The magnetization curve of the spin-½ Ising–Heisenberg sawtooth chain

Each cell n ∈ ℤ has spins aₙ and bₙ of length ½ (ħ = 1), and

H = H₀ − h Sᶻ_total, with H₀ = Σₙ [aₙ·bₙ + bₙ·aₙ₊₁ + aᶻₙaᶻₙ₊₁].

Bound M, the ground state's Sᶻ per cell, for h ≥ 0.

Bounds on energies, M and h are rounded outwards (lower ones down, upper ones up). Widths come from the printed bounds.

Let e(h) be the ground-state energy per cell. At h = 1.5, the translates of

K = 0.34 a₁·b₁ + 0.66 a₂·b₂ + 0.66 b₁·a₂ + 0.34 b₂·a₃ + 0.5 aᶻ₁aᶻ₂ + 0.5 aᶻ₂aᶻ₃ − 0.26 aᶻ₁ − 0.98 aᶻ₂ − 0.26 aᶻ₃ − 0.75 bᶻ₁ − 0.75 bᶻ₂

add up to H. The lowest sectors of K begin at −0.909 for total Sᶻ = −½ (10 states), −1.2613 for ½ (10), −1.255 for 3/2 (5) and −0.75 for 5/2 (1). So e(1.5) ≥ −1.262.

Below, L ≤ e comes in the same way from clusters of up to eleven spins, with optimized weights. These are separate certificates, which are not printed, and L(1.5) = −1.228 improves on the bound from K. A matrix-product state with ⟨H₀⟩ ≤ ε and magnetization m (both rounded safely) gives e ≤ U = ε − hm, rounded up. Reversing all spins shows that M ≥ 0 for h > 0. A ground state at h is a trial state at h′, so (h′ − h)M ≤ U(h) − L(h′), and the best h′ on each side gives the last column. A cluster certificate proves M = 1 for h > 2.619.

h | ε | m | U | L | proved M
0 | −0.8565 | 0 | −0.8565 | −0.868 | within ±0.094
0.25 | −0.846 | 0.0843 | −0.867 | −0.88 | 0 to 0.18
0.5 | −0.8149 | 0.1673 | −0.8985 | −0.91 | 0.07 to 0.26
0.75 | −0.765 | 0.2471 | −0.9503 | −0.963 | 0.16 to 0.34
1 | −0.6998 | 0.3219 | −1.0217 | −1.034 | 0.23 to 0.41
1.25 | −0.6234 | 0.3899 | −1.1107 | −1.122 | 0.30 to 0.47
1.5 | −0.54 | 0.4507 | −1.216 | −1.228 | 0.37 to 0.51
1.75 | −0.4608 | 0.5 | −1.3358 | −1.345 | 0.43 to 0.54
2 | −0.3999 | 0.5314 | −1.4627 | −1.4706 | 0.47 to 0.60
2.25 | −0.2368 | 0.6078 | −1.6043 | −1.61081 | 0.53 to 0.68
2.5 | 0.0897 | 0.7443 | −1.771 | −1.7742 | 0.64 to 0.92
2.75 | 0.75 | 1 | −2 | −2 | 1

The trial magnetization rises at every step of this grid until it saturates.

At h = 1.25, the rows 1 and 1.5 give (−1.034 + 1.1107)/0.25 ≤ M ≤ (−1.1107 + 1.228)/0.25. That interval depends on the cluster (a run of sites in the order a₁, b₁, a₂, …) as follows. The row a₁…a₃ beats the −1.262 of K on the same cluster, because K has simple weights in place of the optimal ones.

best of up to three clusters of each length, by the sum of both L | L(1) | L(1.5) | M(1.25) | width, as a part of saturation | time
a₁b₁a₂ | −1.25001 | −1.426 | 0 to 1 | 100% | 0.03 s
a₁…b₂ | −1.114 | −1.312 | 0 to 0.81 | 81% | 0.06 s
a₁…a₃ | −1.071 | −1.259 | 0.15 to 0.60 | 45% | 0.08 s
a₁…b₃ | −1.069 | −1.25 | 0.16 to 0.56 | 40% | 0.08 s
a₁…a₄ | −1.046 | −1.247 | 0.25 to 0.55 | 30% | 0.09 s
a₁…b₄ | −1.044 | −1.23701 | 0.26 to 0.51 | 25% | 0.4 s
a₁…a₅ | −1.04 | −1.231 | 0.28 to 0.49 | 21% | 0.7 s
a₁…b₅ | −1.036 | −1.23 | 0.29 to 0.48 | 19% | 2 s
first table (up to 11 spins) | −1.034 | −1.228 | 0.30 to 0.47 | 17% | 3 s

The rounded table can't prove an exactly flat plateau, but it limits how wide one can be. A state of magnetization M has ⟨H₀⟩ ≥ L + hM for every row of the first table. To be a ground state it must lie at or below every trial energy, which is possible only between the fields listed here for chosen values of M.

M | ⟨H₀⟩ ≥ | lowest h | highest h
0 | −0.868 | 0 | (−0.846 + 0.868)/0.0843 ≤ 0.27
1/2 | −0.47 | (−0.47 + 0.54)/(0.5 − 0.4507) ≥ 1.41 | (−0.2368 + 0.47)/(0.6078 − 0.5) ≤ 2.17